Raising a lower bound a few operators at a time: 8 electrons in 6 orbitals of the cation [CH+]1NO1 with its C–O bond stretched to 1.70 Å

The cation CH₂NO⁺ (SMILES [CH+]1NO1), with its C–O bond stretched from 1.26 to 1.70 Å. Bond lengths in Å: C–N 1.23. We keep 8 electrons in 6 localized RHF/cc-pVDZ orbitals, and freeze the other 14. Filled in the mean field: 1 = s(O), 2 = p(C) − p(O), 3 = π(C–N), 4 = p(O). Empty: 5 = π*(C–N), 6 = σ*(C–O).

Let a_p and b_p remove an up and a down electron from orbital p, and E_pq = a_p†a_q + b_p†b_q. Then H = Σ h_pq E_pq + ½ Σ (pq|rs) (E_pq E_rs − δ_qr E_ps) is defined by these rounded integrals, with h_pq = h_qp and (pq|rs) = (qp|rs) = (rs|pq). Any others are set to zero. That can drop small repulsion integrals, apart from their mean field, which we add to h. With that and the rounding, this H is only a model of the active space. Energies are in millihartree.
h11 = −5294, h22 = −4467, h33 = −3426, h44 = −4827, h55 = −2945, h66 = −3550, h12 = 67, h16 = 33, h26 = −677, h34 = −131, h35 = 186, h45 = −163
(11|11) = 849, (11|22) = 622, (11|33) = 304, (11|44) = 762, (11|55) = 290, (11|66) = 467, (22|22) = 599, (22|33) = 363, (22|44) = 605, (22|55) = 364, (22|66) = 508, (33|33) = 563, (33|44) = 334, (33|55) = 514, (33|66) = 415, (44|44) = 801, (44|55) = 314, (44|66) = 466, (55|55) = 538, (55|66) = 457, (66|66) = 565
(12|12) = 95, (14|14) = 142, (16|16) = 51, (24|24) = 29, (26|26) = 145, (35|35) = 151, (36|36) = 10, (45|45) = 8, (46|46) = 15, (56|56) = 20
(11|16) = 22, (11|26) = 201, (11|35) = −26, (11|45) = 49, (22|12) = −22, (22|16) = −17, (22|26) = 106, (22|45) = 25, (33|16) = −15, (33|26) = −48, (33|35) = −72, (33|45) = −15, (44|26) = 173, (44|34) = 8, (44|35) = −31, (44|45) = 48, (55|16) = −23, (55|26) = −79, (55|35) = 12, (55|45) = −22, (66|12) = −17, (66|16) = −30, (66|26) = −22, (66|35) = 60
(12|16) = 63, (12|35) = −9, (14|15) = 16, (14|46) = −8, (16|26) = 15, (16|35) = −15, (24|46) = 17, (25|56) = −11, (26|35) = −47, (26|45) = 26, (34|35) = −13, (35|45) = −8, (36|56) = 12

E₀ is the lowest energy of this finite-basis H for 8 electrons with total spin 0. ⟨H⟩ is linear in the moments γ_pq = ⟨E_pq⟩ and Γ(pq|rs) = ⟨E_pq E_rs⟩ − δ_qr γ_ps, the spin-free one- and two-electron reduced density matrices (RDMs). As H is real, we can take the state to be real, with γ_pq = γ_qp and Γ(pq|rs) = Γ(rs|pq) = Γ(qp|sr). Minimizing ⟨H⟩ over all values of the moments that meet a chosen set of necessary conditions is a semidefinite program, and gives a lower bound (the variational 2-RDM method, or bootstrap).

Our operators are the excitations E_pq, the triplet excitations M_pq = √6 b_p†a_q, the singlet pairs S_pq = b_q a_p + b_p a_q, the triplet pairs T_pq = √6 a_q a_p, the hole pairs S† and T†, and c_p = √2 a_p and c†. The square roots only clear fractions. Averaging a state over all directions of its spin leaves γ and Γ unchanged, so we always do so, for trial states too. Then γ and Γ determine the averages of our operators' products. Normal ordering gives
⟨E_pq†E_rs⟩ = δ_pr γ_qs + Γ(qp|rs)
⟨M_pq†M_rs⟩ = 3δ_pr γ_qs − Γ(qp|rs) − 2Γ(qs|rp)
⟨S_pq†S_rs⟩ = Γ(pr|qs) + Γ(ps|qr)
⟨T_pq†T_rs⟩ = Γ(pr|qs) − Γ(ps|qr)
For holes, add 2δ_pq w_rs + 2δ_rs w_pq − δ_ps w_rq − δ_rq w_ps to each Γ(pq|rs), where w = δ − γ.

The N-representability conditions that we impose are:
- Sum rules, two for the number of electrons and one for the total spin: Σ γ_pp = 8, Σ_r Γ(pq|rr) = 7γ_pq and Σ_r Γ(pr|rq) = −2γ_pq.
- Box bounds: 0 ≤ γ_pp ≤ 2, 0 ≤ Γ(pp|qq) ≤ 4, and any other γ is within ±1 and Γ within ±2.
- ⟨A†A⟩ ≥ 0 for each single operator A above.
- The square O†O has ⟨O†O⟩ ≥ 0 for every real combination O of the operators in a chosen basis, so that their moment matrix ⟨A†B⟩ is positive semidefinite. It has a block for each type of operator, and the constant 1 counts as type E. Complete blocks give the P (S, T), Q (S†, T†) and G (E, M) conditions.

This H is small enough to diagonalize, so we do that first. To make a trial state, we take the main kets of the exact lowest state, and optimize and round their amplitudes. This trial state, which we don't normalize, gives an upper bound. In its kets, pq creates the singlet pair a_p†b_q† + a_q†b_p†, and pp creates a_p†b_p†.
ψ = 500|11 22 33 44⟩ − 95|11 22 44 55⟩ − 76|11 33 44 66⟩ − 20|11 22 34 55⟩ − 17|11 22 33 45⟩ − 17|11 26 33 44⟩ − 17|11 26 33 45⟩ + 17|11 26 35 44⟩ + 14|11 22 35 44⟩ + 14|11 44 55 66⟩ − 9|22 33 44 66⟩ − 8|11 22 33 55⟩ − 7|11 33 45 66⟩ + 5|11 35 44 66⟩ + 5|12 33 44 66⟩ − 4|11 22 33 66⟩ + 4|16 22 35 44⟩ − 3|11 22 44 66⟩ − 3|11 26 33 55⟩ − 3|11 26 34 55⟩ − 2|11 26 44 55⟩ + 2|11 34 55 66⟩ − |12 35 44 66⟩
Its energy is U ≈ −21851.140, and its correlation energy, counted from its first ket, is 63. The orbitals hold 2.00, 1.94, 1.92, 1.99, 0.09 and 0.06 electrons. By the gap we mean U minus the lower bound, and by a gain or loss a rise or fall of the lower bound. We also solve with complete blocks beforehand, and use that bound and E₀ to judge our progress and decide when to stop.

We start with the operators that come nearest to annihilating ψ, those whose ⟨A†A⟩ in ψ is under 0.2 times its average over all states with this number and spin:
Block E: all but the constant, E11, E22, E33, E44, E51, E52, E53, E54, E61, E62, E63 and E64
Block M: all but M51, M52, M53, M54, M61, M62, M63 and M64
Block S: S15, S16, S25, S26, S35, S36, S45, S46, S55, S56, S66
Block S†: all but S33†, S36†, S55†, S56† and S66†
Block T: all but T12, T13, T14, T23, T24 and T34
Block T†: all but T25†, T36† and T56†
Block c: c5, c6
Block c†: all but c5† and c6†
The bound is then −22996.

At each step we look for single operators or small groups that would rule out the current minimizer, and shortlist them, mainly by cheap estimates that use ψ. We try each candidate by solving again, and keep the one that raises the bound most per operator. Those that we show or work through are picked afterwards: the winner, and a sample that favours large gains and violations. Choices are made before rounding, and ties or very near ties are broken arbitrarily. Gains, losses and computed bounds follow from the rounded gaps, so a very small gain or loss shows as zero. Moments, matrix entries, weights and other diagnostics are each rounded from unrounded values, so they can disagree in the last digits, or show as zero when small. Numbers are computed in floating point unless they are called proved. Proved bounds are rounded outwards, and the windows between them come from the printed numbers, as do percentages. By the minimizer we mean the optimal moments, taken near their analytic centre if they aren't unique.

The dual solution is a certificate: it writes ⟨H⟩ as the bound plus nonnegative terms, such as weighted squares. A term's slack is its value in ψ, so the slacks add up to the gap and show where the bound, or ψ, falls short. In a tight certificate, an operator's square can therefore have a large weight only if the operator nearly annihilates ψ. A certificate's split into squares isn't unique, so squares that we quote in different places can come from different splits. In tables, O combines the new operators, and perhaps some already in the basis, so that its square has a negative average at the minimizer.

Step 1. The gap is 1145. We try 30 candidates, and show 6.
Slack in each block or other part of the certificate, leaving out any that rounds to zero: box bounds 1090, single operators 11, E 19, M 15, S 2, S† 6, T 1, T† 1.
Terms with most slack, taking at most one from each block: 145(2 + Γ(26|26)) has 248; 151(2 + Γ(35|35)) has 248.
The off-diagonal moments that lower the minimizer's energy most, relative to ψ, are Γ(11|26) = −2 (−0.08 in ψ; coefficient 402 in ⟨H⟩, counting every term with this moment), Γ(26|44) = −2 (−0.09 in ψ; coefficient 346 in ⟨H⟩) and Γ(26|26) = −2 (−0.29 in ψ; coefficient 145 in ⟨H⟩).
add | O | ⟨O†O⟩ | in ψ | gain
E53 | E16 + E26 − E53 | −6.0 | 1.7 | 509
E62 | E16 + E26 + E62 | −6.0 | 1.4 | 571
M61 | M16 + M26 − M61 | −18 | 5.7 | 163
S12 | S66 + 0.8 S12 | −5.1 | 1.3 | 63
S22 | S66 + 0.6 S22 | −3.4 | 0.79 | 230
S66† | S11† + S12† + S66† | −12 | 3.7 | 453
We keep E62, which moves an electron from p(C) − p(O) to σ*(C–O).

Step 2. The gap is 574. We try 29 candidates, and show 11.
Terms with most slack: 151(2 + Γ(35|35)) has 248; 51(2 + Γ(16|16)) has 100.
(a) The minimizer has Γ(16|35) = 2 (0.03 in ψ; coefficient −30 in ⟨H⟩), Γ(35|35) = −2 (−0.36 in ψ; coefficient 151 in ⟨H⟩), γ33 = 1.92, γ55 = 0.17, γ66 = 0.11, Γ(16|53) = −0.01, Γ(16|61) = −0.11 and Γ(35|53) = −0.06. For O = E16 − E53 − 0.9 E35,
⟨O†O⟩ = [γ66 + Γ(16|61)] + [γ33 + Γ(35|53)] + 0.81[γ55 + Γ(35|53)] − 2Γ(16|35) − 1.8Γ(16|53) + 1.8Γ(35|35) = 0.00 + 1.86 + 0.09 − 4.00 + 0.02 − 3.60 = −5.63, against 1.3 in ψ.
Adding E53 would constrain Γ(35|35), Γ(16|35) and Γ(35|45), whose box-bound terms have slack 248 + 59 + 31 = 338. It gains 335.
(b) The minimizer has Γ(16|16) = −2 (−0.03 in ψ; coefficient 51 in ⟨H⟩) and γ11 = 2.00. For O = E16 + 0.6 E61,
⟨O†O⟩ = [γ66 + Γ(16|61)] + 0.36[γ11 + Γ(16|61)] + 1.2Γ(16|16) = 0.00 + 0.68 − 2.40 = −1.72, against 0.66 in ψ.
Adding E61 would constrain Γ(16|16) and Γ(16|35), whose box-bound terms have slack 100 + 59 = 159. It gains 155.
(c) The minimizer has Γ(35|45) = 2 (0.07 in ψ; coefficient −16 in ⟨H⟩), Γ(33|55) = 0.23, Γ(44|55) = 0.23 and Γ(45|54) = 0.04. For O = M45 + 0.7 M53,
⟨O†O⟩ = [3γ55 − 2Γ(44|55) − Γ(45|54)] + 0.49[3γ33 − 2Γ(33|55) − Γ(35|53)] − 4.2Γ(35|45) = 0.01 + 2.63 − 8.40 = −5.76, against 2.5 in ψ.
Adding M53 would constrain Γ(35|35), Γ(16|35) and Γ(35|45), whose box-bound terms have slack 248 + 59 + 31 = 338. It gains 258.
Gains from other candidates: E63 → 19; M53 and M54 → 283; M54 → 43; S11 → 79; S33 → 230; S33, S34 and S44 → 304; S66† → 138; T13 → 0.
We keep E53, which moves an electron from π(C–N) to π*(C–N). To see why E35 and E53 go together, note that E35|11 22 44 55⟩ = E53|11 22 33 44⟩. These kets have amplitudes −95 and 500 in ψ, so they cancel in E35 + 0.19 E53. Its square averages to 0.017 in ψ, against 0.084 for E35 alone. The new certificate has E53 in the square of E35 + 0.47 E53 − 0.42 E26 − 0.22 E62 + …, with weight 161, and its cross terms with E53 supply all of the coefficient 151 of Γ(35|35) in ⟨H⟩.

Step 3. The gap is 239.3. We try 26 candidates, and show 9.
Off the diagonal, the energy is lowered most by Γ(26|44) = −0.53 (−0.09 in ψ; coefficient 346 in ⟨H⟩), Γ(11|26) = −0.41 (−0.08 in ψ; coefficient 402 in ⟨H⟩), Γ(16|16) = −2 (−0.03 in ψ; coefficient 51 in ⟨H⟩) and Γ(33|35) = 0.44 (0.04 in ψ; coefficient −144 in ⟨H⟩).
The minimizer has Γ(35|45) = 0.46 (0.07 in ψ; coefficient −16 in ⟨H⟩), Γ(33|44) = 3.32, Γ(34|43) = −1.59 and Γ(55|55) = 0.06. For O = S55 − 0.5 S34,
⟨O†O⟩ = 2Γ(55|55) + 0.25[Γ(33|44) + Γ(34|43)] − 2Γ(35|45) = 0.12 + 0.43 − 0.92 = −0.37, against 0.48 in ψ.
Adding S34 gains 4.1.
Other candidates:
add | O | ⟨O†O⟩ | in ψ | gain
E33 | E35 + 0.4 E53 − 0.3 E33 | −0.24 | 0.39 | 8.7
E54 | E45 + 0.7 E54 | −1.6 | 0.92 | 32.7
E61 | E16 + 0.6 E61 | −1.7 | 0.66 | 98.8
M53 | M35 − 0.4 M53 | −0.74 | 0.27 | 12.7
M54 | M45 − 0.7 M54 | −6.2 | 2.7 | 19.8
M61 | M16 − 0.6 M61 | −5.2 | 2.0 | 99.2
S22 | S66 + 0.3 S22 | −0.24 | 0.094 | 3.4
S66† | S11† + 0.7 S66† | −3.9 | 1.8 | 142.2
We keep S66†, which puts a singlet pair into σ*(C–O). Note that S22†|11 33 44 66⟩ = S66†|11 22 33 44⟩. These kets have amplitudes −76 and 500 in ψ, so they cancel in S22† + 0.15 S66†. Its square averages to 0.0043 in ψ, against 0.091 for S22† alone. The new certificate has S66† in the square of S22† + 0.76 S11† − 0.26 S16† + 0.22 S66† + …, with weight 77, and its cross terms with S66† supply all of the coefficient 51 of Γ(16|16) in ⟨H⟩.

Step 4. The gap is 97.1. We try 27 candidates, and show 9.
Slack by part: box bounds 36, single operators 1, E 43, M 9, S 2, S† 5, T† 1.
(a) The minimizer has Γ(45|45) = −2 (−0.03 in ψ; coefficient 8 in ⟨H⟩), Γ(44|44) = 1.57 and Γ(55|55) = 0.06. For O = S55 + 0.7 S44,
⟨O†O⟩ = 2Γ(55|55) + 0.98Γ(44|44) + 2.8Γ(45|45) = 0.12 + 1.54 − 5.60 = −3.94, against 2.0 in ψ.
Adding S44 gains 15.0.
(b) The minimizer has γ44 = 1.78, γ55 = 0.37 and Γ(45|54) = 0.01. For O = E45 + 0.7 E54,
⟨O†O⟩ = [γ55 + Γ(45|54)] + 0.49[γ44 + Γ(45|54)] + 1.4Γ(45|45) = 0.38 + 0.88 − 2.80 = −1.54, against 0.92 in ψ.
Adding E54 gains 38.0.
(c) The minimizer has Γ(36|36) = −2 (−0.01 in ψ; coefficient 10 in ⟨H⟩), γ33 = 1.82, γ66 = 0.13, Γ(33|66) = 0.22 and Γ(36|63) = −0.09. For O = M36 − 0.7 M63,
⟨O†O⟩ = [3γ66 − 2Γ(33|66) − Γ(36|63)] + 0.49[3γ33 − 2Γ(33|66) − Γ(36|63)] + 4.2Γ(36|36) = 0.04 + 2.50 − 8.40 = −5.86, against 2.7 in ψ.
Adding M63 gains 19.5.
Gains from other candidates: E33 → 13.6; M52 → 0.8; M54 → 21.7; S33 → 28.4; S33† → 23.9; T25†, T36† and T56† → 3.9.
We keep E54, which moves an electron from p(O) to π*(C–N).

Step 5. The gap is 59.1. We try 25 candidates.
Slack by part: box bounds 20, single operators 1, E 21, M 9, S 2, S† 5, T† 1.
Terms with most slack: 10(2 + Γ(36|36)) has 20; the square of E35 − 0.53 E26 + 0.4 E53 − 0.18 E16 + … with weight 168 has 16.
As a check, we then solve for each operator not yet in block E, with these gains: the constant → 13.3; E11 → 13.3; E22 → 12.9; E33 → 12.8; E44 → 13.9; E51 → 0.0; E52 → 0.0; E61 → 0.5; E63 → 17.0; E64 → 0.0.
And for each not yet in block M: M51 → 0.0; M52 → 0.0; M53 → 10.5; M54 → 0.8; M61 → 0.0; M62 → 0.2; M63 → 19.5; M64 → 0.0.
And for each not yet in block S: S11 → 0.0; S12 → 0.0; S13 → 0.0; S14 → 0.0; S22 → 1.0; S23 → 0.0; S24 → 0.0; S33 → 28.1; S34 → 0.6; S44 → 0.6.
And for each not yet in block S†: S33† → 22.5; S36† → 0.4; S55† → 1.2; S56† → 0.0.
And for each not yet in block T†: T25† → 0.1; T36† → 0.3; T56† → 0.0.
The best of these is also the best of our candidates. We keep S33, which takes a singlet pair from π(C–N). Note that S55|11 22 44 55⟩ = S33|11 22 33 44⟩. These kets have amplitudes −95 and 500 in ψ, so they cancel in S55 + 0.19 S33. Its square averages to 0.016 in ψ, against 0.15 for S55 alone. The new certificate has S33 in the square of S55 − 0.39 S35 + 0.34 S33 + 0.23 S66 + …, with weight 32, and its cross terms with S33 supply all of the coefficient 10 of Γ(36|36) in ⟨H⟩.

If a square averages to −v at the minimizer, forcing it up to zero should raise the bound by about kv²/2, where k is its stiffness. A new operator often gains more than that, since it allows other squares too. One extra solve gives the stiffness of every square: 1/k = gᵀ(∇²Φ)⁻¹g, where g is the gradient of that average with respect to the independent moments, and Φ = −μ Σ log det is the interior-point solver's barrier, summed over the blocks and scalar inequalities, at the central path's point with μ = gap/200. These estimates can be a poor guide, so we leave them out at steps where box bounds account for much of the gap, and out of a step's table, or its set of worked examples, if that has an estimate far above the gap.

Step 6. The gap is 31.0. We try 29 candidates, and show 10.
The minimizer has Γ(22|35) = 0.52 (0.07 in ψ; coefficient 0 in ⟨H⟩). For A = E35, B = E53, C = E22 and D = E54,
⟨A†A⟩ = γ55 + Γ(35|53) = 0.168
⟨A†B⟩ = Γ(35|35) = −0.47, ⟨B†B⟩ = γ33 + Γ(35|53) = 1.81
⟨A†C⟩ = Γ(22|35) = 0.52, ⟨B†C⟩ = Γ(22|35) = 0.52, ⟨C†C⟩ = γ22 + Γ(22|22) = 3.72
⟨A†D⟩ = Γ(35|45) = 0.19, ⟨B†D⟩ = γ34 + Γ(35|54) = −0.03, ⟨C†D⟩ = Γ(22|45) = −0.55, ⟨D†D⟩ = γ44 + Γ(45|54) = 1.82
So O = A + 0.3B − 0.2C − 0.2D has ⟨O†O⟩ = −0.12, against 0.20 in ψ.
Adding E22 would give the enlarged matrix the lowest eigenvalue −0.33, whose eigenvector's square has stiffness 67, which suggests a gain of 3.6. It gains 11.5.
Other candidates:
add | lowest eigenvector of the enlarged matrix | eigenvalue −v | eigenvector's square in ψ | k | kv²/2 | gain
1 | 0.5 E35 − 0.4 E26 − 0.4 E45 − 0.4 + … | −0.26 | 0.17 | 160 | 5.4 | 12.0
E11 | 0.5 E35 − 0.5 E26 − 0.5 E45 − 0.3 E11 + … | −0.31 | 0.26 | 85 | 4.1 | 12.0
E33 | 0.6 E35 − 0.5 E45 − 0.4 E26 − 0.3 E33 + … | −0.32 | 0.28 | 77 | 3.9 | 11.6
E44 | 0.5 E35 − 0.5 E26 − 0.4 E45 − 0.3 E44 + … | −0.33 | 0.28 | 70 | 3.8 | 12.7
E52 | 0.8 E46 + 0.4 E56 − 0.4 E42 + 0.1 E52 + … | −0.020 | 0.049 | 1.6 | <0.1 | 0.0
S34 | 0.7 S55 − 0.6 S35 + 0.3 S33 − 0.2 S34 + … | −0.12 | 0.16 | 240 | 1.7 | 2.3
S33† | 0.8 S33† − 0.5 S35† + 0.2 S34† + 0.2 S44† + … | −0.14 | 0.066 | 360 | 3.5 | 4.6
S33†, S55† | 0.7 S33† + 0.6 S44† + 0.3 S55† + 0.2 S35† + … | −0.41 | 0.16 | 39 | 3.3 | 11.0
T36† | 0.6 T46† − 0.5 T15† + 0.5 T36† − 0.3 T24† + … | −0.015 | 0.022 | 870 | 0.1 | 0.3
We keep E44, which counts the electrons in p(O).

Step 7. The gap is 18.29. We try 28 candidates, and show 9.
Slack by part: single operators 2.6, E 6.9, M 5.0, S 1.7, S† 1.6, T† 0.5.
Terms with most slack: the square of E35 − 0.79 E26 − 0.36 E16 + 0.32 E53 + … with weight 150 has 3.8; the square of M35 + 0.89 M33 + 0.87 M45 + 0.48 M12 + … with weight 19 has 2.6; the square of S33† with weight 19 has 2.6.
The minimizer has Γ(35|35) = −0.475 (−0.36 in ψ; coefficient 151 in ⟨H⟩), Γ(45|45) = −0.206 (−0.03 in ψ; coefficient 8 in ⟨H⟩), Γ(33|33) = 1.77, Γ(34|34) = 0.00, Γ(44|44) = 1.90 and Γ(55|55) = 0.133. For O = S55 + 0.3 S33 + 0.1 S44,
⟨O†O⟩ = 2Γ(55|55) + 0.18Γ(33|33) + 0.02Γ(44|44) + 1.2Γ(35|35) + 0.4Γ(45|45) + 0.12Γ(34|34) = 0.266 + 0.319 + 0.038 − 0.570 − 0.082 + 0.000 = −0.029, against 0.093 in ψ.
Adding S44 would give eigenvalue −0.040 and stiffness 280, so we expect 0.22. It gains 0.51. The new minimizer satisfies this square mainly by moving Γ(45|45) from −0.21 to −0.06.
Other candidates:
add | eigenvector | −v | in ψ | k | kv²/2 | gain
E22, E33 | 0.6 E33 − 0.5 E35 − 0.4 E22 − 0.3 E66 + … | −0.11 | 0.030 | 640 | 3.9 | 9.96
E33 | 0.5 E35 + 0.5 E44 − 0.5 E33 + 0.4 E26 + … | −0.073 | 0.022 | 1200 | 3.2 | 7.45
M52 | 0.6 M46 − 0.6 M36 − 0.4 M42 − 0.05 M52 + … | −0.010 | 0.016 | 4.9 | <0.01 | 0.00
M53 | 0.9 M35 + 0.3 M33 − 0.2 M53 + 0.1 M45 + … | −0.17 | 0.025 | 4.0 | 0.06 | 5.33
M62 | 0.6 M26 + 0.6 M55 − 0.3 M43 − 0.1 M62 + … | −0.021 | 0.015 | 4.8 | <0.01 | 0.09
S33† | 0.8 S33† − 0.6 S35† + 0.3 S34† + 0.1 S22† + … | −0.14 | 0.065 | 290 | 2.8 | 5.97
S33†, S55† | 0.9 S33† − 0.3 S35† + 0.3 S44† + 0.2 S55† + … | −0.32 | 0.026 | 16 | 0.82 | 11.92
T36† | 0.7 T46† − 0.5 T24† + 0.4 T36† − 0.3 T15† + … | −0.020 | 0.015 | 980 | 0.20 | 0.45
We keep E33, which counts the electrons in π(C–N). The sum E33 + E55 counts the electrons in π(C–N) and π*(C–N) together, and that number fluctuates much less than its parts: its variance is 0.011 in ψ, against 0.14 for E33 alone. The new certificate has E33 in the square of E26 + 0.83 E35 + 0.82 E44 − 0.78 E33 − 0.4 E55 + …, with weight 75.

Step 8. The gap is 10.84. We try 25 candidates, and show 10.
Terms with most slack: the square of E35 + 0.43 E45 − 0.37 E16 − 0.36 E33 + … with weight 147 has 2.7; the square of S55 + 0.24 S33 + 0.21 S35 + 0.2 S66 + … with weight 53 has 1.3; the square of M36 − 0.34 M56 + 0.25 M13 − 0.23 M42 + … with weight 27 has 0.9.
add | eigenvector | −v | in ψ | k | kv²/2 | gain
1 | 0.6 E35 − 0.4 E33 − 0.1 E55 + 0.7 + … | −0.010 | 0.0057 | 31000 | 1.6 | 2.59
E11 | 0.6 E35 + 0.5 E11 − 0.5 E33 − 0.2 E55 + … | −0.016 | 0.0075 | 7900 | 1.0 | 1.87
E22 | 0.6 E35 + 0.5 E22 − 0.4 E33 + 0.4 E66 + … | −0.043 | 0.015 | 1300 | 1.2 | 2.51
M53 | 0.9 M35 − 0.2 M53 + 0.2 M45 − 0.2 M26 + … | −0.13 | 0.012 | 1.2 | 0.01 | 4.24
M62 | 0.7 M26 + 0.5 M43 − 0.3 M35 − 0.1 M62 + … | −0.036 | 0.019 | 1.1 | <0.01 | 0.07
S34 | S55 + 0.2 S33 + 0.2 S66 − 0.07 S34 + … | −0.010 | 0.013 | 2200 | 0.11 | 0.28
S44 | 0.9 S55 + 0.2 S33 + 0.2 S66 + 0.07 S44 + … | −0.017 | 0.035 | 870 | 0.13 | 0.39
S33† | 0.8 S33† + 0.5 S22† − 0.3 S35† + 0.2 S34† + … | −0.10 | 0.084 | 73 | 0.37 | 1.63
S33†, S55† | 0.9 S33† + 0.3 S44† + 0.2 S22† + 0.2 S55† + … | −0.23 | 0.026 | 0.74 | 0.02 | 6.69
S55† | S44† − 0.09 S45† + 0.07 S55† + … | −0.016 | 0.012 | 400 | 0.05 | 0.31
We keep M53, which moves an electron from π(C–N) to π*(C–N) and flips its spin. Note that M35|11 22 44 55⟩ = −M53|11 22 33 44⟩. These kets have amplitudes −95 and 500 in ψ, so they cancel in M35 − 0.19 M53. Its square averages to 0.011 in ψ, against 0.21 for M35 alone. The new certificate has M53 in the square of M35 + 0.48 M33 + 0.41 M45 − 0.17 M53 + …, with weight 66, and its cross terms with M53 supply 66 of the coefficient 151 of Γ(35|35) in ⟨H⟩.

Step 9. The gap is 6.60. We try 27 candidates, and show 11.
(a) The minimizer has Γ(36|36) = −0.20 (−0.01 in ψ; coefficient 10 in ⟨H⟩) and Γ(33|33) = 1.884 (1.913 in ψ). For A = S33†, B = S22†, C = S55† and D = S66†,
⟨A†A⟩ = 4 − 4γ33 + 2Γ(33|33) = 0.10
⟨A†B⟩ = 2Γ(23|23) = −0.04, ⟨B†B⟩ = 4 − 4γ22 + 2Γ(22|22) = 0.11
⟨A†C⟩ = 2Γ(35|35) = −0.74, ⟨B†C⟩ = 2Γ(25|25) = 0, ⟨C†C⟩ = 4 − 4γ55 + 2Γ(55|55) = 3.75
⟨A†D⟩ = 2Γ(36|36) = −0.39, ⟨B†D⟩ = 2Γ(26|26) = −0.62, ⟨C†D⟩ = 2Γ(56|56) = 0.06, ⟨D†D⟩ = 4 − 4γ66 + 2Γ(66|66) = 3.79
So O = A + 0.7B + 0.2C + 0.2D has ⟨O†O⟩ = −0.22, against 0.035 in ψ.
Adding S33† and S55† would give eigenvalue −0.15 and stiffness 0.17, so we expect less than 0.01. They gain 2.49, and separately they gain 0.46 and 0.23.
(b) The minimizer has Γ(44|44) = 1.956 (1.979 in ψ) and Γ(45|45) = −0.12 (−0.03 in ψ; coefficient 8 in ⟨H⟩). For A = S44† and B = S55†,
⟨A†A⟩ = 4 − 4γ44 + 2Γ(44|44) = 0.002
⟨A†B⟩ = 2Γ(45|45) = −0.24, ⟨B†B⟩ = 4 − 4γ55 + 2Γ(55|55) = 3.75
So O = A + 0.06B has ⟨O†O⟩ = −0.013, against 0.0082 in ψ.
Adding S55† would give eigenvalue −0.020 and stiffness 52, so we expect 0.01. It gains 0.23.
(c) The minimizer has Γ(36|36) = −0.20 (−0.01 in ψ; coefficient 10 in ⟨H⟩), γ33 = 1.92, γ66 = 0.073, Γ(33|66) = 0.121 and Γ(36|63) = −0.038. For O = M36 − 0.1 M63,
⟨O†O⟩ = [3γ66 − 2Γ(33|66) − Γ(36|63)] + 0.01[3γ33 − 2Γ(33|66) − Γ(36|63)] + 0.6Γ(36|36) = 0.015 + 0.056 − 0.120 = −0.049, against 0.062 in ψ.
Adding M63 would give eigenvalue −0.059 and stiffness 120, so we expect 0.21. It gains 0.49.
Gains from other candidates: the constant → 0.79; E22 → 0.78; E61 → 0.69; S22 → 0.71; S34 → 0.05; S33† → 0.46; T25† → 0.08; T36† → 0.05.
We keep S33† and S55†. Note that S33†|11 22 44 55⟩ = S55†|11 22 33 44⟩. These kets have amplitudes −95 and 500 in ψ, so they cancel in S33† + 0.19 S55†. Its square averages to 0.0010 in ψ, against 0.14 for S33† alone. The new certificate has S55† in the square of S33† − 0.46 S35† − 0.36 S45† + 0.18 S55† + …, with weight 100, and its cross terms with S55† supply 72 of the coefficient 151 of Γ(35|35) in ⟨H⟩.

Step 10. The gap is 4.11. We try 27 candidates, and show 10.
(a) The minimizer has Γ(16|61) = −0.0598 (−0.0564 in ψ; coefficient 51 in ⟨H⟩) and Γ(16|35) = 0.07 (0.03 in ψ; coefficient −30 in ⟨H⟩). For A = E16, B = E45, C = E53 and D = E61,
⟨A†A⟩ = γ66 + Γ(16|61) = 0.00349
⟨A†B⟩ = Γ(16|54) = 0.0060, ⟨B†B⟩ = γ55 + Γ(45|54) = 0.022
⟨A†C⟩ = Γ(16|35) = 0.072, ⟨B†C⟩ = Γ(35|45) = 0.086, ⟨C†C⟩ = γ33 + Γ(35|53) = 1.91
⟨A†D⟩ = Γ(16|16) = −0.051, ⟨B†D⟩ = Γ(16|45) = 0.012, ⟨C†D⟩ = Γ(16|53) = −0.02, ⟨D†D⟩ = γ11 + Γ(16|61) = 1.94
So O = A − 0.2B − 0.03C + 0.03D has ⟨O†O⟩ = −0.0010, against 0.0016 in ψ.
Adding E61 would give eigenvalue −0.0038 and stiffness 74000, so we expect 0.53. It gains 0.67.
(b) The minimizer has Γ(25|46) = 0 (0.06 in ψ; coefficient 0 in ⟨H⟩) and Γ(22|66) = 0.022 (0.013 in ψ). For A = M26, B = M45 and C = M62,
⟨A†A⟩ = 3γ66 − 2Γ(22|66) − Γ(26|62) = 0.133
⟨A†B⟩ = −2Γ(24|56) − Γ(26|54) = −0.003, ⟨B†B⟩ = 3γ55 − 2Γ(44|55) − Γ(45|54) = 0.015
⟨A†C⟩ = −3Γ(26|26) = 0.89, ⟨B†C⟩ = −2Γ(25|46) − Γ(26|45) = 0.15, ⟨C†C⟩ = 3γ22 − 2Γ(22|66) − Γ(26|62) = 5.76
So O = A + 0.7B − 0.2C has ⟨O†O⟩ = −0.031, against 0.027 in ψ.
Adding M62 would give eigenvalue −0.047 and stiffness 0.21, so we expect less than 0.01. It gains 0.36.
Gains from other candidates: M54 → 0.04; M61 → 0.07; M63 → 0.02; S22 → 0.51; S34 → 0.30; S36† → 0.01; T23 and T24 → 0.00; T25† → 0.03.
We keep E61, which moves an electron from s(O) to σ*(C–O).

Step 11. The gap is 3.44. We try 27 candidates, and show 9.
add | eigenvector | −v | in ψ | k | kv²/2 | gain
E11 | 0.5 E11 − 0.5 E55 − 0.5 E33 − 0.2 E45 + … | −0.0016 | 0.0027 | 24000 | 0.03 | 0.09
E22 | 0.6 E66 + 0.5 E22 − 0.5 E55 − 0.4 E33 + … | −0.0072 | 0.0020 | 3700 | 0.10 | 0.26
M54 | 0.6 M35 + 0.6 M22 − 0.3 M44 + 0.03 M54 + … | −0.0027 | 0.0067 | 5.2 | <0.01 | 0.03
M62 | 0.8 M26 + 0.4 M35 + 0.4 M45 − 0.1 M62 + … | −0.051 | 0.0092 | 0.19 | <0.01 | 0.39
M63 | 0.8 M36 − 0.4 M25 − 0.4 M46 − 0.03 M63 + … | −0.0037 | 0.021 | 1000 | 0.01 | 0.02
S22 | 0.9 S66 + 0.3 S35 − 0.2 S26 + 0.1 S22 + … | −0.037 | 0.0052 | 680 | 0.47 | 0.56
T13, T23, T24 | T56 − 0.1 T46 + 0.05 T23 − 0.024 T24 + … | −0.0016 | 0.0075 | 3.8 | <0.01 | 0.00
T25†, T36†, T56† | 0.7 T23† − 0.6 T24† − 0.4 T46† + 0.2 T13† + … | −0.010 | 0.0030 | 1.7 | <0.01 | 0.04
T56† | 0.7 T23† − 0.6 T24† + 0.2 T13† + 0.06 T56† + … | −0.0064 | 0.0054 | 1.5 | <0.01 | 0.01
We keep S22, which takes a singlet pair from p(C) − p(O).

Step 12. The gap is 2.884. We try 27 candidates, and show 8.
Terms with most slack: the square of E26 − 0.75 E35 + 0.42 E12 + 0.35 E16 + … with weight 147 has 0.9; the square of S24† − 0.59 S23† + 0.38 S46† − 0.19 S14† + … with weight 69 has 0.34.
add | eigenvector | −v | in ψ | k | kv²/2 | gain
E22 | 0.5 E26 − 0.4 E55 + 0.4 E22 − 0.4 E33 + … | −0.0034 | 0.00092 | 14000 | 0.081 | 0.166
1 | 0.5 E26 − 0.4 E55 − 0.3 E33 + 0.6 + … | −0.00087 | 0.00063 | 310000 | 0.12 | 0.166
E52 | 0.9 E36 − 0.3 E42 − 0.2 E25 + 0.08 E52 + … | −0.010 | 0.0060 | 120 | 0.006 | 0.024
M64 | 0.8 M25 + 0.4 M46 + 0.2 M56 − 0.05 M64 + … | −0.012 | 0.016 | 0.93 | <0.001 | 0.000
S34 | 0.9 S55 − 0.3 S26 + 0.2 S66 − 0.08 S34 + … | −0.012 | 0.0046 | 3000 | 0.22 | 0.126
S56† | S24† − 0.2 S46† − 0.1 S13† + 0.08 S56† + … | −0.012 | 0.0045 | 0.30 | <0.001 | 0.009
T23, T24 | T56 − 0.1 T46 + 0.06 T36 + 0.05 T23 + … | −0.0041 | 0.0080 | 3.0 | <0.001 | 0.000
T25† | 0.9 T24† − 0.4 T14† − 0.2 T15† + 0.1 T25† + … | −0.00069 | 0.0022 | 27000 | 0.006 | 0.022
We keep E22, which counts the electrons in p(C) − p(O).

Step 13. The gap is 2.718. We try 25 candidates, and show 9.
Slack by part: E 1.47, M 0.32, S 0.10, S† 0.67, T† 0.16.
add | eigenvector | −v | in ψ | k | kv²/2 | gain
E52 | 0.9 E36 − 0.3 E42 − 0.1 E25 + 0.09 E52 + … | −0.014 | 0.0076 | 150 | 0.015 | 0.026
E63 | E25 − 0.2 E46 + 0.1 E36 + 0.09 E63 + … | −0.013 | 0.010 | 200 | 0.017 | 0.046
M61 | 0.9 M16 − 0.4 M35 + 0.1 M66 − 0.016 M61 + … | −0.0012 | 0.0028 | 460 | <0.001 | 0.010
M62 | 0.7 M26 + 0.5 M35 + 0.4 M45 − 0.1 M62 + … | −0.050 | 0.013 | 0.14 | <0.001 | 0.176
M63 | 0.7 M25 + 0.4 M46 + 0.3 M56 + 0.03 M63 + … | −0.0034 | 0.015 | 1100 | 0.006 | 0.014
S24 | S56 + 0.3 S36 − 0.1 S46 + 0.07 S24 + … | −0.0047 | 0.0083 | 0.41 | <0.001 | 0.000
S34 | 0.9 S55 − 0.4 S26 + 0.2 S33 − 0.08 S34 + … | −0.0082 | 0.0052 | 1700 | 0.057 | 0.057
T23 | T56 − 0.1 T46 + 0.05 T23 + 0.04 T36 + … | −0.0038 | 0.013 | 300 | 0.002 | 0.002
T23, T24 | T56 − 0.1 T46 + 0.06 T23 + 0.04 T36 + … | −0.0069 | 0.0086 | 3.2 | <0.001 | 0.002
We keep M62, which moves an electron from p(C) − p(O) to σ*(C–O) and flips its spin.

Step 14. The gap is 2.542. We try 29 candidates, and show 9.
add | eigenvector | −v | in ψ | k | kv²/2 | gain
E52 | 0.7 E46 − 0.6 E36 + 0.2 E42 − 0.06 E52 + … | −0.0061 | 0.0018 | 2900 | 0.054 | 0.119
M52 | 0.7 M36 − 0.6 M46 − 0.3 M42 + 0.06 M52 + … | −0.011 | 0.0040 | 1700 | 0.10 | 0.267
M54 | 0.8 M35 + 0.4 M26 − 0.2 M53 + 0.04 M54 + … | −0.0033 | 0.0049 | 11 | <0.001 | 0.018
M63, M64 | 0.9 M25 + 0.3 M46 − 0.3 M36 + 0.2 M56 + … | −0.016 | 0.010 | 170 | 0.022 | 0.219
M64 | 0.8 M25 + 0.5 M46 + 0.2 M56 − 0.04 M64 + … | −0.0070 | 0.012 | 68 | 0.002 | 0.076
S34 | 0.8 S55 − 0.4 S26 + 0.3 S66 − 0.07 S34 + … | −0.0047 | 0.0042 | 2400 | 0.027 | 0.026
T23 | T56 − 0.1 T46 + 0.04 T36 + 0.04 T23 + … | −0.00060 | 0.010 | 810 | <0.001 | 0.001
T23, T24 | T56 − 0.1 T46 + 0.05 T36 + 0.04 T23 + … | −0.0083 | 0.0057 | 730 | 0.025 | 0.030
T56† | 0.7 T24† − 0.6 T23† − 0.1 T13† − 0.06 T56† + … | −0.012 | 0.0049 | 140 | 0.010 | 0.264
We keep M52, which moves an electron from p(C) − p(O) to π*(C–N) and flips its spin.

Step 15. The gap is 2.275. We try 23 candidates, and show 8.
(a) The minimizer has Γ(44|66) = 0.121 (0.110 in ψ) and Γ(22|55) = 0.174 (0.163 in ψ). For A = M46, B = M25, C = M56 and D = M64,
⟨A†A⟩ = 3γ66 − 2Γ(44|66) − Γ(46|64) = 0.0098
⟨A†B⟩ = −2Γ(24|65) − Γ(25|64) = −0.0009, ⟨B†B⟩ = 3γ55 − 2Γ(22|55) − Γ(25|52) = 0.0147
⟨A†C⟩ = −2Γ(45|66) − Γ(46|65) = −0.0258, ⟨B†C⟩ = −3Γ(25|65) = −0.0142, ⟨C†C⟩ = 3γ66 − 2Γ(55|66) − Γ(56|65) = 0.164
⟨A†D⟩ = −3Γ(46|46) = 0.114, ⟨B†D⟩ = −Γ(25|46) − 2Γ(26|45) = 0.192, ⟨C†D⟩ = −3Γ(46|56) = 0.00, ⟨D†D⟩ = 3γ44 − 2Γ(44|66) − Γ(46|64) = 5.78
So O = A + 0.8B + 0.2C − 0.05D has ⟨O†O⟩ = −0.0028, against 0.017 in ψ.
Adding M64 would give eigenvalue −0.0069 and stiffness 34, so we expect 0.001. It gains 0.109.
(b) The minimizer has Γ(22|34) = 0.047 (0.039 in ψ; coefficient 0 in ⟨H⟩). For A = T24†, B = T23† and C = T56†,
⟨A†A⟩ = 6 − 3γ22 − 3γ44 + Γ(22|44) − Γ(24|42) = 0.004
⟨A†B⟩ = −3γ34 + Γ(22|34) − Γ(23|42) = −0.003, ⟨B†B⟩ = 6 − 3γ22 − 3γ33 + Γ(22|33) − Γ(23|32) = 0.009
⟨A†C⟩ = Γ(25|46) − Γ(26|45) = 0.22, ⟨B†C⟩ = Γ(25|36) − Γ(26|35) = −0.24, ⟨C†C⟩ = 6 − 3γ55 − 3γ66 + Γ(55|66) − Γ(56|65) = 5.55
So O = A − 0.7B − 0.07C has ⟨O†O⟩ = −0.015, against 0.0079 in ψ.
Adding T56† would give eigenvalue −0.010 and stiffness 70, so we expect 0.004. It gains 0.181.
Gains from other candidates: E52 → 0.083; E63 → 0.025; M63 → 0.084; S34 → 0.146; T13, T23 and T24 → 0.011; T25† → 0.010.
We keep T56†, which puts a triplet pair into π*(C–N) and σ*(C–O). The new certificate has T56† in the square of T24† − 0.24 T46† − 0.17 T13† − 0.021 T56† + …, with weight 71.

Steps 16 and 17, showing only what we keep:
step | gap | add | O | ⟨O†O⟩ | in ψ | gain
16 | 2.094 | S56† | S24† − 0.7 S23† + 0.2 S25† + 0.06 S56† | −0.0045 | 0.0014 | 0.157
17 | 1.937 | E52 | E36 − 0.6 E42 − 0.2 E32 + 0.07 E52 | −0.0034 | 0.0036 | 0.165

With 18 operators added, the bound is −21852.912 and the gap is 1.772. We stop here, because little is left to gain in this way.

To judge what completing one block would gain, we can add up kv²/2 over the negative eigenvectors that it would have at the last minimizer:
block | lowest eigenvalue | Σ kv²/2 | gain
E | −0.0022 | 0.019 | 0.068
M | −0.0079 | 0.044 | 0.159
S | −0.0076 | 0.074 | 0.123
S† | −0.00045 | 0.005 | 0.012
T | 0.0052 | 0 | 0.000
T† | −0.0023 | 0.032 | 0.083
Completing every block, which gives all of P, Q and G, would leave a gap of 1.442. Adding the T1 and T2 conditions as well, ⟨O†O + OO†⟩ ≥ 0 for every cubic O, would leave 0.225.

The sum-of-squares certificate for the conditions that we chose, rounded to rational numbers and verified in exact arithmetic, proves E₀ ≥ −21852.912. These are some of its main squares:
weight | operator | slack
232 | E26 − 0.41 E55 − 0.35 E33 + 0.29 E12 + … | 0.41
209 | E35 + 0.2 E43 + 0.19 E66 + 0.18 E53 + … | 0.45
77 | S33† − 0.54 S35† − 0.38 S45† + 0.19 S55† + … | 0.07
68 | S22† + 0.48 S26† − 0.36 S16† + 0.14 S66† + … | 0.06
51 | M33 + 0.65 M55 + 0.58 M44 − 0.43 M26 + … | 0.03
18 | S66 − 0.57 S26 + 0.32 S55 + 0.28 S35 + … | 0.09
The sum E33 + E55 counts the electrons in π(C–N) and π*(C–N) together, and that number fluctuates much less than its parts: its variance is 0.011 in ψ, against 0.16 for E55 alone.

With the trial state, we have proved −21852.912 ≤ E₀ ≤ −21851.139, a window of 1.773, or 2.8% of ψ's correlation energy. Our earlier diagonalization gave E₀ ≈ −21851.317, so the lower bound is off by 1.595 and the upper by 0.178.